Bounds from concavity in the ionic Hubbard model on a chain with four-rings and five sites per cell at n = 1

Spin-½ electrons move on an infinite one-dimensional lattice with sites A, B, C, D and E in each cell. Each cell's bonds, with the far end's cell offset in brackets, are of four types:
  α: A–B, A–C(1)
  β: B–D, C–D
  γ: B–E, C–E
  δ: B–E(1), E–C(1)
Coordination numbers are 2 for A and D, and 4 for B, C and E.

  H = −Σ_bonds t T_ij + Σ_sites [(U/2) q_i² + ε q_i],

with T_ij = Σ_σ (c†_iσ c_jσ + h.c.) and q_i = n_i − 1. Here t = 1 and U = 4; ε = −0.5 on A, D and E; ε = 0.5 on B and C. There is n = 1 electron per site, and e is the ground-state energy per site. What do energy bounds at other values of U prove about w = ⟨∂H/∂U⟩ per site, in any ground state at U = 4?

Bounds on e and w are rounded outwards (lower ones down, upper ones up). Gaps come from the printed numbers.

Here w = 0.1⟨q_i² on A⟩ + 0.2⟨q_i² on B and C⟩ + 0.1⟨q_i² on D⟩ + 0.1⟨q_i² on E⟩, averaged over equivalent terms. The ground state at U = 4 is a trial state at any other U, so e(U) ≤ e(4) + (U − 4)w. A lower bound at a larger U therefore limits w from below, and one at a smaller U from above.

Lower bounds come from Anderson's argument. In a symmetry-averaged state equivalent terms have equal means, so one cell of H − μ Σ q_i has the same mean as any cluster operator h with the same total coefficient for each type of term. That mean is at least the lowest level of h over all particle numbers, or the sum of these if several clusters share h. The equivalent sites are B ~ C. The coefficients are optimized on the sites A0 B0 E0 C1 (I) and B0 C0 D0 E0 (II), and then on A0 B0 A1 B1 C1 D1 E1 C2, there with T_ij and S_i·S_j allowed on further pairs (S_i the spin at i), in 5 s a point. Sites are named by position, so B1 is site B of cell 1. Upper bounds are from matrix-product states of bond dimension up to 56. The gap between the two is given relative to the energy that the upper bound gains over uncorrelated sites, filled at random so as to minimize just the on-site terms. These have energy 0.

At U = 4, with sites numbered from 1 as listed, the coefficients on four sites, at μ = −0.18, round to
  h on I = −0.68 T_12 − 1.32 T_14 − 1.02 T_23 − 2 T_34 + 2 q_1² − 0.28 q_2² + 2.91 q_4² + 2.2 q_3² − 0.32 q_1 − 0.03 q_2 + 0.6 q_4 − 0.32 q_3.
  h on II = −2(T_13 + T_23)/2 − 0.98(T_14 + T_24)/2 + 1.37(q_1² + q_2²)/2 + 2 q_3² − 0.2 q_4² + 0.79(q_1 + q_2)/2 − 0.32 q_3.
With 0, 1, 2, … electrons the lowest levels are about 6.90, 1.96, −1.82, −3.348, −3.351, −3.347, −2.21, 1.46, 6.76 on I; 2.70, −0.38, −2.07, −2.128, −2.126, −2.126, −1.37, 0.75, 3.64 on II. The proved minima give e ≥ [−3.3512 − 2.1283]/5 ≥ −1.096.

At U = 8, the coefficients on four sites, at μ = −0.14, round to
  h on I = −0.67 T_12 − 1.33 T_14 − 1.05 T_23 − 2 T_34 + 4 q_1² − 0.33 q_2² + 4.75 q_4² + 4.27 q_3² − 0.36 q_1 + 0.68 q_4 − 0.35 q_3.
  h on II = −2(T_13 + T_23)/2 − 0.95(T_14 + T_24)/2 + 3.58(q_1² + q_2²)/2 + 4 q_3² − 0.27 q_4² + 0.6(q_1 + q_2)/2 − 0.36 q_3 − 0.01 q_4.
The levels are about 12.72, 5.88, 0.56, −2.446, −2.446, −2.435, 0.36, 5.42, 12.66 on I; 7.08, 2.13, −0.29, −1.400, −1.400, −1.402, 0.18, 3.04, 7.54 on II. The proved minima give e ≥ [−2.4461 − 1.4017]/5 ≥ −0.770.

The table's other lower bounds, including all those on 8 sites, come from separate certificates that are not shown. Unless stated otherwise, what follows uses the better lower bound in each row.
U | lower bound, 4 sites | lower bound, 8 sites | upper bound | gap
0 | −1.846 | −1.728 | – | –
1 | −1.574 | −1.461 | – | –
2 | −1.368 | −1.223 | −1.009 | 21%
3 | −1.218 | −1.051 | – | –
4 | −1.096 | −0.911 | −0.721 | 26%
6 | −0.909 | −0.706 | – | –
8 | −0.770 | −0.569 | −0.435 | 31%
12 | −0.580 | −0.404 | – | –
16 | −0.459 | −0.310 | – | –

The chords from U = 4 are:
  to 0: w ≤ (−0.721 + 1.728)/4 ≤ 0.252
  to 1: w ≤ (−0.721 + 1.461)/3 ≤ 0.247
  to 2: w ≤ (−0.721 + 1.223)/2 ≤ 0.251
  to 3: w ≤ (−0.721 + 1.051) ≤ 0.330
  to 6: w ≥ (−0.706 + 0.721)/2 ≥ 0.007
  to 8: w ≥ (−0.569 + 0.721)/4 ≥ 0.038
  to 12: w ≥ (−0.404 + 0.721)/8 ≥ 0.039
  to 16: w ≥ (−0.310 + 0.721)/12 ≥ 0.034
So 0.039 ≤ w ≤ 0.247, from U = 12 and 1. The trial state has 0.110 (uncertified). With four sites the range is 0.021 to 0.282. The short chord to 6 is not the best, and over so small a step the gap 0.19 amounts to 0.095 in w.

At U = 2 the best chords go to 6 and 0: w ≥ (−0.706 + 1.009)/4 ≥ 0.075 and w ≤ (−1.009 + 1.728)/2 ≤ 0.360, against 0.189 in the trial state.
At U = 8 the best chords go to 16 and 4: w ≥ (−0.310 + 0.435)/8 ≥ 0.015 and w ≤ (−0.435 + 0.911)/4 ≤ 0.119, against 0.045 in the trial state.
These two ranges overlap, so they do not prove that w changes at all. Concavity also fills in the table: e(5) is at least the average of −0.911 and −0.706, so at least −0.809, and at most −0.721 + 1 × (0.247) ≤ −0.474.